The mixture A₄B₂C in a two-dimensional trap, with Coulomb forces

Four bosons A of mass 2, two bosons B of mass 3 and one particle C of mass 1 move in ℝ², each with p²/2m + ½mx² (ħ = ω = 1). A pair at distance r has V = 0.25/r for AA, V = 0.25/r for AB, V = 0.25/r for AC, V = 0.25/r for BB and V = 0.25/r for BC. E is the ground-state energy.

Bounds, including those on the pairs' levels, are rounded outwards (lower ones down, upper ones up). The gap and its percentage come from the printed numbers.

The total mass is 8 + 6 + 1 = 15. Post's identity makes H − 1 a sum of pair terms ½wp² + ½kr² + V, with k = mm′/15 and w = (m + m′)²/(15mm′). Bazley's projection certifies their levels.
pair | number | k | w | √(wk) | first order | level ≥
AA | 6 | 4/15 | 4/15 | 0.2667 | 0.2667 + 0.4431 | 0.6007
AB | 8 | 2/5 | 5/18 | 0.3333 | 0.3333 + 0.4854 | 0.7092
AC | 4 | 2/15 | 3/10 | 0.2000 | 0.2000 + 0.3618 | 0.4679
BB | 1 | 3/5 | 4/15 | 0.4000 | 0.4000 + 0.5427 | 0.8259
BC | 2 | 1/5 | 16/45 | 0.2667 | 0.2667 + 0.3837 | 0.5645
So E ≥ 1 + 6 × 0.6007 + 8 × 0.7092 + 4 × 0.4679 + 0.8259 + 2 × 0.5645 = 14.1043.

The internal kinetic energy of A₄ and B₂ can be reshared, since any normalized mix of pᵢ − P/N, pⱼ − P′/N′ and two species' relative momentum is conjugate to r, with P and P′ their total momenta. A share s from N bosons of total mass M gives like pairs w = 4s/M, and n unlike pairs √w = Σ√(s(N − 1)²/Mn) + √((M + M′)²/15MM′n). A gives 0.534 (was 8/15) to AA, 0.399 (was 2/5) to AB and 0.067 (was 1/15) to AC; B gives 0.533 (was 8/15) to AB, 0.4 (was 2/5) to BB and 0.067 (was 1/15) to BC (0.97 s to optimize).
pair | w, rounded down | √(wk) | first order | level ≥
AA | 0.534 × 1/2 ≥ 0.26700 | 0.2668 | 0.2668 + 0.4430 | 0.6009
AB | [√(0.399 × 9/64) + √(0.533 × 1/48) + √(49/1440)]² ≥ 0.27743 | 0.3331 | 0.3331 + 0.4856 | 0.7091
AC | [√(0.067 × 9/32) + √(27/160)]² ≥ 0.30037 | 0.2001 | 0.2001 + 0.3617 | 0.4679
BB | 0.4 × 2/3 ≥ 0.26666 | 0.4000 | 0.4000 + 0.5427 | 0.8259
BC | [√(0.067 × 1/12) + √(49/180)]² ≥ 0.35577 | 0.2667 | 0.2667 + 0.3837 | 0.5645
Now E ≥ 1 + 6 × 0.6009 + 8 × 0.7091 + 4 × 0.4679 + 0.8259 + 2 × 0.5645 = 14.1047.

From above take exp(−½Σar²), with a = 0.15 for AA, 0.24 for AB, 0.068 for AC, 0.36 for BB and 0.12 for BC. A pair has ⟨r²⟩ = R and ⟨1/r⟩ = √(π/R), where R is its resistance in a network of conductances a. Modes within A have stiffness 4 × 0.15 + 2 × 0.24 + 1 × 0.068 = 1.148 and within B have stiffness 4 × 0.24 + 2 × 0.36 + 1 × 0.12 = 1.8. Energies are rounded up.
pair | R | (1/2)a(1/m + 1/m′) | (1/2)kR | ⟨V⟩ | all such pairs
AA | 2/1.148 ≈ 1.742 | 0.0750 | 0.2323 | 0.3358 | 3.8586
AB | (3/4)/1.148 + (1/2)/1.8 + 1/2.0475 ≈ 1.4195 | 0.1000 | 0.2839 | 0.3720 | 6.0472
AC | (3/4)/1.148 + 1/0.4853 ≈ 2.714 | 0.0510 | 0.1810 | 0.2690 | 2.0040
BB | 2/1.8 ≈ 1.1111 | 0.1200 | 0.3334 | 0.4204 | 0.8738
BC | (1/2)/1.8 + 1/0.47825 ≈ 2.3687 | 0.0800 | 0.2369 | 0.2880 | 1.2098
With the centre of mass, E ≤ 14.9934.

So 14.1047 ≤ E ≤ 14.9934. The gap 0.8887 is 13% of the trial state's Σ|⟨V⟩| = 7.06, and resharing gained little. Gaussians of the unrounded widths overshoot the reshared levels by totals of 0.2630 for AA, 0.3562 for AB, 0.1497 for AC, 0.0479 for BB and 0.0710 for BC, leaving 0.0009 for the trial state's extra kinetic energy and rounding.

Scaling every V gives:
V for AB | A's share to AB | Post | reshared | upper
0.05/r | 0.407 | 8.737 | 8.736 | 8.793
1/r | 0.397 | 26.821 | 26.821 | 32.222